15 + 8 unequal charges on the sphere S² with the Riesz repulsion 1/r²

23 classical particles lie on the unit sphere in ℝ³: 15 of kind A with charge q = 1 and 8 of kind B with charge q = 4. A pair at chord distance r has the energy qq′ times 1/r². Enclose the lowest total energy E₀.

Bounds are rounded outwards (lower ones down, upper ones up). Unless stated otherwise, gaps come from the printed bounds, and shares of the gap are rounded so that they add up.

With t = x·y = 1 − r²/2, two unit charges have f(t) = 1/(2 − 2t). The zonal polynomials of S² are P₁ = t, P₂ = (3t² − 1)/2, P₃ = (5t³ − 3t)/2, P₄ = (35t⁴ − 30t² + 3)/8, … By the addition theorem, Σ_ij z_i z_j P_k(t_ij) ≥ 0 for any weights z.

First take z = q. Then any h = Σ c_k P_k ≤ f with c₁, c₂, … ≥ 0 gives E₀ ≥ [2209c₀ − 143h(1)]/2, as Σq = 47 and Σq² = 143. That is the Delsarte–Yudin problem for M = 2209/143 ≈ 15.448 equal particles. If their low multipoles vanished, a particle's partners would have Σ t^j = M⟨t^j⟩ − 1, with the uniform average ⟨t^j⟩, that is −1, 4.1492, −1, 2.0895, −1, 1.2068, … The best h of degree m touches f at the nodes t of their Gauss or Radau rule, with weights w, and proves 71.5 Σ w f. The table uses the unrounded t and w.
m | t (w) | f(t) | lower bound
1 | −0.069 (14.45) | 0.4676 | 483
2 | −1 (3.55), 0.234 (10.9) | 0.2500, 0.6529 | 572
3 | −0.619 (6.98), 0.444 (7.47) | 0.3088, 0.8999 | 634.7
4 | −1 (1.49), −0.380 (6.99), 0.526 (5.97) | 0.2500, 0.3623, 1.055 | 658.1
5 | −0.829 (3.3), −0.199 (5.96), 0.563 (5.19) | 0.2734, 0.4169, 1.145 | 666.7

A single h touches f at the same t for all pairs, whatever their charges. Instead give pairs of the kinds a and b their own h_ab = c_ab + Σ G_k[a, b] P_k ≤ f. If the matrices G_k are positive semidefinite, each multipole term T_k = ½ Σ_ij q_i q_j G_k[a_i, a_j] P_k(t_ij) is nonnegative, and E is a constant plus Σ_pairs qq′(f − h_ab) + Σ T_k. A certificate of degree 4, checked in interval arithmetic, is
h_AA = 0.8327 + 1.27 P₁ + 1.084 P₂ + 0.783 P₃ + 0.386 P₄
h_AB = 0.8091 + 1.072 P₁ + 0.807 P₂ + 0.465 P₃ + 0.17 P₄
h_BB = 0.7596 + 0.905 P₁ + 0.601 P₂ + 0.281 P₃ + 0.075 P₄
The G_k pass an exact positivity test, with determinants 0.00017, 0.00024, 0.0038, 5.0×10⁻⁵. The constant is qq′c_ab for each pair, less ½q² Σ_k G_k[a, a] for each particle:
E₀ ≥ 105 × 0.8327 + 480 × 0.8091 + 448 × 0.7596 − 7.5 × 3.523 − 64 × 1.862 = 670.5118.

Semidefinite programs give the best certificates. The middle columns are the dual optimum's nearest shell with at least 0.05 partners, as t (partners), and are uncertified.
degree | A around A | A around B | B around B | lower bound | seconds
1 | 0.02 (14) | −0.045 (15) | −0.115 (7) | 483 | 0.08
2 | 0.357 (9.58) | 0.267 (11.84) | 0.165 (5.15) | 574 | 0.1
4 | 0.699 (6.24) | 0.572 (5.53) | 0.41 (3.41) | 670.7 | 0.2
6 | 0.803 (3.14) | 0.64 (5.13) | 0.409 (2.95) | 692.94 | 0.3
8 | 0.812 (2) | 0.664 (5.48) | 0.43 (2.01) | 696.92 | 0.4
13 | 0.805 (1.78) | 0.672 (5.5) | 0.469 (1.36) | 698.10 | 0.7
22 | 0.804 (1.78) | 0.672 (5.5) | 0.469 (1.35) | 698.11 | 1.5

The best of 800 numerical descents (point group C1) has its nearest pairs in these ranges (up to four in a row).
pairs | t (partners) | energy of all such pairs
A around A | 0.84 to 0.74 (2.13), 0.45 to 0.24 (2.67), 0.18 to 0.15 (0.4), 0.05 to −0.35 (4.4) | 82.975
A around B | 0.71 to 0.56 (5), 0.33 to −0.01 (2.88), −0.22 to −0.8 (6.25), −0.88 to −1 (0.88) | 377.162
B around B | 0.5 to 0.41 (1.5), 0.35 (0.25), 0.09 to −0.07 (2.75), −0.47 to −0.51 (0.75) | 239.446
So 698.11 ≤ E₀ ≤ 699.59. Relative to the upper bound, the gap is 4.7% with a single h of degree 5, and with matrices 31% at degree 1, 18% at 2, 4.1% at 4, 0.95% at 6, 0.38% at 8, 0.21% at 13 and 0.21% at 22.

From unrounded values, the last gap comes from f − h on AB pairs (22%), T₇ (10%), f − h on AA pairs (8%), T₆ (7%) and other terms, each no larger (53% in all). In the degree-22 certificate, the top eigenvectors of G₁, G₂, …, times the charges, weight a B 3.06, 2.6, 2.07, 1.51, 0.9, 0.25, −0.43, −1.13 times as much as an A, against the charge ratio 4.